Two protons and three neutrons in the 0g9/2 shell with a Gaussian force: bounds on the lowest I = 1/2, T = 1/2 level

Two protons and three neutrons occupy one j = 9/2 orbit, a finite basis of 20 states, as in the simplest model of ⁸⁵Mo on a ⁸⁰Zr core. In MeV,
H = −2 n₀ − 1.43 n₁ − 1.39 n₂ − 1.3 n₃ − 0.8 n₄ − 1.15 n₅ − 0.47 n₆ − 1.26 n₇ − 0.3 n₈ − 2.7 n₉,
where n_J counts the pairs of angular momentum J = 0, …, 9 (isospin 1 for even J, 0 for odd). The pair energies come, scaled and rounded, from an attraction ∝ exp(−r²/μ²) that acts only in even partial waves, with μ = 1.5 in units of the oscillator length. Bound E, the lowest of the five levels with total spin I = 1/2 and isospin T = 1/2.

After allowing for any numerical error, bounds are rounded outwards (lower ones down, upper ones up), and the certificate's collected terms down. Gaps and percentages come from the printed numbers.

⟨H⟩ depends only on the mean n_J ≥ 0, so minimizing it under any conditions that every state obeys bounds E from below. There are 5·4/2 = 10 pairs, so E ≥ 10·(−2.7) = −27. Written as a sum over pairs, T² fixes Y = n₀ + n₂ + n₄ + n₆ + n₈ at T(T + 1)/2 + 3·5·3/8 = 6. Likewise I² fixes X = 2 n₁ + 6 n₂ + 12 n₃ + 20 n₄ + 30 n₅ + 42 n₆ + 56 n₇ + 72 n₈ + 90 n₉ at I(I + 1) + 5·3·j(j + 1) = 3/4 + 1485/4 = 372. These sum rules give −22.52, at n₀ = 35/6, n₈ = 1/6 and n₉ = 4.

The square of the rank-k multipole operator (k = 2, …, 9) can't be negative. Recoupled into pairs, it is G_k = 5 + 2 Σ R_k(J) n_J ≥ 0, with R_k(J) = −10(−1)^J{9/2 9/2 J; 9/2 9/2 k} (a 6j symbol). The isovector one (k ≥ 1) is G′_k = 15 + 2 (Σ_(J even) − 3 Σ_(J odd)) R_k(J) n_J ≥ 0. The SO(5) quasi-spin Casimir gives n₀ = [(5 − v)(21 − v)/4 + t(t + 1) − 3/4]/10 at seniority v and reduced isospin t. State counting allows (v, t) = (3, 1/2) and (5, 1/2), with n₀ = 9/10 and 0, so n₀ ≤ 9/10.

Of these 18 inequalities the minimum violates seven. Each step imposes the violated one that raises the bound most. Only the closest runners-up are named, and bounds come from the unrounded minima.
1. G₉ = 5 − (92378 n₀ − 75582 n₁ + 50388 n₂ − 27132 n₃ + 11628 n₄ − 3876 n₅ + 969 n₆ − 171 n₇ + 19 n₈ − n₉)/46189 is −6.67 there. Imposing G₉ ≥ 0 gives E ≥ −18.01, at n₁ ≈ 0.432, n₂ ≈ 5.00, n₄ ≈ 1.00 and n₉ ≈ 3.57. In its place, G′₁ (which was −16) would give −18.72, n₀ ≤ 9/10 would give −19.43 and G₃ (which was −4.5) would give −20.43.
2. G′₁ = 15 − (198 n₀ − 570 n₁ + 174 n₂ − 450 n₃ + 118 n₄ − 234 n₅ + 30 n₆ + 78 n₇ − 90 n₈ + 486 n₉)/99 is −10.0 there. Imposing G′₁ ≥ 0 gives E ≥ −17.48, at n₀ ≈ 3.21, n₁ ≈ 1.14, n₄ ≈ 1.70, n₈ ≈ 1.08 and n₉ ≈ 2.86.
3. Imposing n₀ ≤ 9/10 gives E ≥ −16.91, at n₀ = 9/10, n₁ ≈ 1.136, n₂ ≈ 3.868, n₈ ≈ 1.232 and n₉ ≈ 2.864. In its place, G₃ (which was −1.1) would give −17.20.
4. G₃ = 5 − (6006 n₀ + 4550 n₁ + 2093 n₂ − 555 n₃ − 2429 n₄ − 2709 n₅ − 1120 n₆ + 1568 n₇ + 2940 n₈ − 1764 n₉)/3003 is −0.74 there. Imposing G₃ ≥ 0 gives E ≥ −16.77, at n₀ = 9/10, n₁ ≈ 0.687, n₂ ≈ 3.87, n₃ ≈ 0.507, n₈ ≈ 1.23 and n₉ ≈ 2.81.
Now all 18 hold, and G₉ is no longer tight. For a certificate, subtract the conditions with rounded multipliers, collect terms, and give all 10 pairs the lowest coefficient:
H ≥ H − 0.224 G′₁ − 0.261 (9/10 − n₀) − 0.188 G₃ − 1.54 (Y − 6) − 0.00826 (X − 372)
≥ 7.7778 − 2.4550 n₀ − 2.4514 n₁ − 2.4549 n₂ − 2.4521 n₃ − 2.3903 n₄ − 2.0969 n₅ − 2.3592 n₆ − 1.4480 n₇ − 2.4544 n₈ − 2.4542 n₉
≥ 7.7778 − 10·2.4550 ≥ −16.78. The unrounded certificate, which isn't printed, proves the stronger −16.77.
Leaving out one group at a time, the linear program falls to −18.01 without the G′_k, to −17.11 without seniority and to −16.91 without the odd-rank G_k, and can spare the even-rank G_k.

Trial states in this sector bound E from above. One of greatest G₂, with n_J ≈ 0.40, 0.49, 1.64, 0.46, 1.51, 1.04, 1.92, 0.15, 0.53, 1.85, gives E ≤ −13.05. The best I = 1/2, T = 1/2 vector in 356 determinants (90 ms), with n_J ≈ 0.24, 0.37, 1.96, 0.53, 1.39, 0.81, 2.23, 0.35, 0.18, 1.95, gives E ≤ −13.25. The best vector's excess of 3.53 MeV over −16.78 comes from the certificate's terms (multiplier times value in the unrounded state), led by 0.224·5.52 for G′₁ (35%), 0.188·6.16 for G₃ (33%), 1.007·0.347 for n₇ (10%), 0.3581·0.807 for n₅ (8%) and 0.0958·2.23 for n₆ (6%).

For O of the form a†a†a† (T1) or a†a†a (T2), the three-body terms of O†O + OO† ≥ 0 cancel, which leaves 49 matrix conditions on the n_J, of size ≤ 10. Step 4 violates ten, above all T2 at rank 15/2 and isospin 1/2. That one implies −58 n₀ + 23 n₁ − 40 n₂ + 41 n₃ + 66 n₄ + 48 n₅ + 29 n₆ + 17 n₇ − 4 n₈ + 40 n₉ ≥ 0, where step 4 has −63, and this cut alone gives −16.65. With all 49, a minimum (uncertified) has n_J ≈ 0.90, 0.77, 3.10, 0.59, 0.71, 0.00, 0.00, 0.00, 1.29, 2.64.
conditions | E ≥ | gap | time
sum rules | −22.52 | 357% | <1 ms
linear program | −16.77 | 135% | 2 ms
+ T1 | −16.77 | 135% | 30 ms
+ T2 | −16.06 | 108% | 90 ms
Gaps to the upper bound are shares of the 2.60 MeV of binding below −10.65, the mean energy of all T = 1/2 states. So −16.06 ≤ E ≤ −13.25 MeV, with the lower bound from the T2 row, whose own certificate isn't printed.

For 5 nucleons and I = 1/2, each isospin has its own value of Y, and so its own two lower bounds and upper bound:
T | levels | linear program | + T1, T2 | E ≤
1/2 | 5 | −16.77 | −16.06 | −13.25
3/2 | 3 | −14.23 | −13.08 | −10.42
5/2 | 1 | −7.99 | −7.67 | −6.76
This proves that T = 1/2 lies lowest, by at least 0.17 MeV.